Casimir bounds for Cu₁₀Ni₄ as a polyhedron of 4 triangles and 10 quadrilaterals

Sites 1, 2, 3, 4, 6, 8, 9, 10, 13, 14 are Cu²⁺ (s = 1/2); sites 5, 7, 11, 12 are Ni²⁺ (s = 1). H = Σ J Sᵢ·Sⱼ over 26 bonds (model values, cm⁻¹):
J = 60 on 2–5, 2–12, 4–5, 4–7, 5–6, 6–7, 7–8, 8–11, 10–11, 10–12, 11–13, 12–13
J = 10 on 1–2, 1–6, 1–13, 2–3, 3–4, 3–10, 4–9, 6–14, 8–9, 8–14, 9–10, 13–14
J = −4 on 5–7, 11–12
Bound E₀, the lowest of its 82,944 energies, by splitting H into solvable pieces.

Bounds are rounded outwards (lower ones down, upper ones up). Gaps, the slack and its shares come from the printed numbers.

If H is a sum of pieces, E₀ is at least the sum of their lowest eigenvalues. S(A) sums the spins on the sites A, so S(A)² = Σ s(s+1) + 2Σ Sᵢ·Sⱼ. Two such spins of sizes a and b, coupled to c (written a ⊗ b → c), have S(A)·S(B) = [c(c+1) − a(a+1) − b(b+1)]/2. Images are under the 8 symmetries generated by (4 10)(5 12)(6 13)(7 11), (1 3)(4 6)(9 14)(10 13) and (1 9)(2 8)(3 14)(4 6)(5 7)(10 13)(11 12).

Minimizing each bond, E₀ ≥ −12×10×(1/2)×(1/2 + 1) − 12×60×(1/2)×(1 + 1) − 2×4×1×1 = −818. That would need S₂·S(1,3,5,12) = −2×0.75 − 2×1 = −3.5, below its minimum −2.

A star is a site with some of its neighbours. A linear program shares the couplings among stars:
  10 S₂·S(1,5,12) ≥ −10×(1/2)×(5/2 + 1) = −17.5; likewise S₂·S(3,5,12), S₈·S(7,9,11) and S₈·S(7,11,14)
  10 S₄·S(3,5,7) ≥ −10×(1/2)×(5/2 + 1) = −17.5 [8 images]
  40 S₂·S(5,12) ≥ −40×(1/2)×(2 + 1) = −60; likewise S₈·S(7,11)
  40 S₄·S(5,7) ≥ −40×(1/2)×(2 + 1) = −60; likewise S₆·S(5,7), S₁₀·S(11,12) and S₁₃·S(11,12)
  −4 S₅·S₇ ≥ −4×1×1 = −4; likewise S₁₁·S₁₂
Pairs in several pieces get their full J: 40 + 2×10 = 60 on 2–5, 4–5 (and pairs equivalent by symmetry). So E₀ ≥ −4×17.5 − 8×17.5 − 2×60 − 4×60 − 2×4 = −578. Triangles such as S(4,5,7)² gain nothing. Bicliques such as S(1,5)·S(2,6) gain nothing.

Any state's mean energy bounds E₀ from above. A collinear state with 2, 4, 6, 8, 10, 13 down satisfies every bond and gives −12×30 − 2×4 − 12×2.5 = −398. In a coupled state Sᵢ acts as gᵢS(A) (projection theorem), with g = 1 at first. Joining A to B adds the energy K times the product S(A)·S(B), where K = Σ J gᵢgⱼ over the bonds between them:
  Align S(1,3,9,14) to 2: g = 1/4.
  Align S(2,8) to 1: g = 1/2.
  Align S(4,6) to 1: g = 1/2.
  Align S(5,7) to 2: g = 1/2, inner bonds −4×1 = −4.
  Align S(10,13) to 1: g = 1/2.
  Align S(11,12) to 2: g = 1/2, inner bonds −4×1 = −4.
  S(4,6) with S(5,7), 1 ⊗ 2 → 1: product (2 − 2 − 6)/2 = −3, K = 4×60×(1/2)×(1/2) = 60, energy −180; g scales by (2 − 3)/2 = −1/2 and 3/2.
  S(10,13) with S(11,12), 1 ⊗ 2 → 1: product (2 − 2 − 6)/2 = −3, K = 4×60×(1/2)×(1/2) = 60, energy −180; g scales by (2 − 3)/2 = −1/2 and 3/2.
  S(4,5,6,7) with S(10,11,12,13), 1 ⊗ 1 → 2: product (6 − 2 − 2)/2 = 1, K = 0, energy 0; g scales by 1/2 and 1/2.
  S(2,8) with S(4,5,6,7,10,11,12,13), 1 ⊗ 2 → 1: product (2 − 2 − 6)/2 = −3, K = 4×60×(3/8)×(1/2) = 45, energy −135; g scales by (2 − 3)/2 = −1/2 and 3/2.
  S(1,3,9,14) with S(2,4…8,10,11,12,13), 2 ⊗ 1 → 3: product (12 − 6 − 2)/2 = 2, K = 4×10×(−1/4)×(1/4) + 8×10×(−3/16)×(1/4) = −6.25, energy −12.5.
So E₀ ≤ −2×4 − 2×180 − 135 − 12.5 = −515.5, with S = 3.

method | certified E₀ | relative gap to −544.05
26 bonds | ≥ −818.00 | 50%
+ 126 stars | ≥ −578.00 | 6.2%
+ 4 triangles | ≥ −578.00 | 6.2%
+ 12 bicliques | ≥ −578.00 | 6.2%
+ mixtures of S(A)², S(B)², S(A)·S(B) on pairs, ≤ 6 connected sites, stars or bicliques (0.1 s) | ≥ −578.00 | 6.2%
SDP, ⟨O†O⟩ ≥ 0 for O linear in the spins (21 moments, <0.1 s) | ≥ −987.82 | 82%
SDP, O quadratic (514 moments, 0.5 s) | ≥ −548.47 | 0.81%
collinear | ≤ −398.00 | 27%
coupled | ≤ −515.50 | 5.2%
matrix-product state (80 multiplets kept, S = 3, 1 s) | ≤ −544.05 | 0

Uncertified ⟨Sᵢ·Sⱼ⟩, averaged over images, in the matrix-product state (coupled state in brackets): −0.197 (−0.125) on 1–2, −0.183 (−0.094) on 1–6, −0.693 (−0.563) on 2–5, −0.725 (−0.750) on 4–5, 0.919 (1.000) on 5–7. The last split's slack, −544.05 + 578 = 33.95, divides among its pieces by how far their means in that state (from unrounded correlations) exceed their minima:
piece | mean | minimum | share with images
10 S₄·S(3,5,7) | −16.32 | −17.5 | 28%
40 S₂·S(5,12) | −55.46 | −60 | 27%
40 S₄·S(5,7) | −57.96 | −60 | 24%
10 S₂·S(1,5,12) | −15.84 | −17.5 | 20%
−4 S₅·S₇ | −3.68 | −4 | 2%
Rounding makes the shares total 101%.